Closed-walk bounds for the Kitaev model on the bond-decorated hyperoctagon lattice

Spins 1/2, with their three Pauli matrices Γ, sit on the infinite hyperoctagon lattice with an extra site on every bond. Its 3D cell has ten sites (A1 to A4, B1 to B6), and B5(0,1,0) is B5 shifted by (0,1,0) cells. Each cell's twelve bonds are equivalent, with K = 1: A1–B1, A1–B5(0,1,0), A1–B6, A2–B1, A2–B2, A2–B3, A3–B2, A3–B4, A3–B5, A4–B3, A4–B4(−1,0,0), A4–B6(0,0,1).
A site uses a different Γ for each of its bonds in H = Σ K ΓᵢΓⱼ. Bound the ground-state energy per site, e, without assuming a flux sector.

Bounds are rounded outwards (lower ones down, upper ones up). Gaps come from the printed bounds.

Kitaev's mapping turns H into free Majorana fermions with conserved bond signs uᵢⱼ = −uⱼᵢ = ±1. For the best signs, e = −⟨|ε|⟩/2, averaged over the eigenvalues ε of Mᵢⱼ = iKuᵢⱼ. Row sums show |ε| ≤ 3. The moments μₙ = ⟨εⁿ⟩ count closed walks, and odd loops cancel against their reverses. Let w₁ be the mean product of iu around these loops, from −1 (π flux) to 1:
w₁: A1–B1–A2–B2–A3–B4–A4(1,0,0)–B3(1,0,0)–A2(1,0,0)–B1(1,0,0)–A1(1,0,0)–B6(1,0,0)–A4(1,0,−1)–B4(0,0,−1)–A3(0,0,−1)–B2(0,0,−1)–A2(0,0,−1)–B3(0,0,−1)–A4(0,0,−1)–B6, six 20-site loops a cell
With ΣK² = 3 at A1 and 2 at B1,
  μ₂ = 12/5
  μ₄ = 48/5
  μ₆ = 216/5
  μ₈ = 1032/5
  μ₁₀ = 5112/5
  μ₁₂ = 25944/5
  μ₁₄ = 133992/5
  μ₁₆ = 701256/5
  μ₁₈ = 3708504/5
  μ₂₀ = 19777848/5 + 24w₁

Per cell, M maps the amplitudes of six B sites onto only four A sites, so 1/5 of the modes are zero in every sector. Leaving those out makes μ₀ = 4/5. Cauchy–Schwarz gives e ≥ −√(μ₀μ₂)/2 ≥ −0.6929. An even polynomial that touches t = |ε| from above at 1 and 2 uses more:
  44 + 75t² − 12t⁴ + t⁶ − 108t = (t − 1)²(t − 2)²(11 + 6t + t²) ≥ 0.
Averaging gives 108⟨|ε|⟩ ≤ 716/5 for any flux. So e ≥ −179/270 > −0.6630.

For a trial sector, take u = 1 along each bond as listed, but −1 on A2–B3 and A1(0,0,1)–B1(0,0,1), repeated by (1,1,2), (1,0,0) and (0,1,0). Then w₁ = −1/3, and this sector has μ₄ = 48/5 and μ₆ = 216/5. Hölder's inequality gives e ≤ −√(μ₂³/μ₄)/2 ≤ −0.6000, and polynomials under |ε| of degree 8, 12, 16, 20 and 32 give −0.6406, −0.6502, −0.6533, −0.6547 and −0.6554. An uncertified band sum is −0.6555.

Any even polynomial above |ε| on [0, 3] bounds e from below once every loop is given its worst flux. A linear program picks one of each degree, and Sturm's theorem checks it. The last two columns describe the uncertified optimum, and unlike the others use that two loops' signs can fix a third's.
degree | loop types | e ≥ | relative gap to −0.6554 | touches at t | w₁
2 | 0 | −0.6929 | 5.7% | 1.7 | –
4 | 0 | −0.6762 | 3.2% | 1.6, 3.0 | –
6 | 0 | −0.6603 | 0.75% | 1.1, 2.2 | –
8 | 0 | −0.6589 | 0.53% | 1.1, 2.1, 3.0 | –
10 | 0 | −0.6567 | 0.20% | 0.9, 1.7, 2.3 | –
12 | 0 | −0.6564 | 0.15% | 0.8, 1.7, 2.3, 3.0 | –
14 | 0 | −0.6559 | 0.076% | 0.7, 1.4, 2.0, 2.3 | –
16 | 0 | −0.6558 | 0.061% | 0.7, 1.4, 2.0, 2.3, 3.0 | –
18 | 0 | −0.6556 | 0.031% | 0.7, 1.2, 1.7, 2.1, 2.4 | –
20 | 1 | −0.6556 | 0.031% | 0.7, 1.2, 1.7, 2.1, 2.4, 3.0 | −0.33

The best lower bound is the table's entry for degree 18, from a separate polynomial that isn't printed. So −0.6556 ≤ e ≤ −0.6554.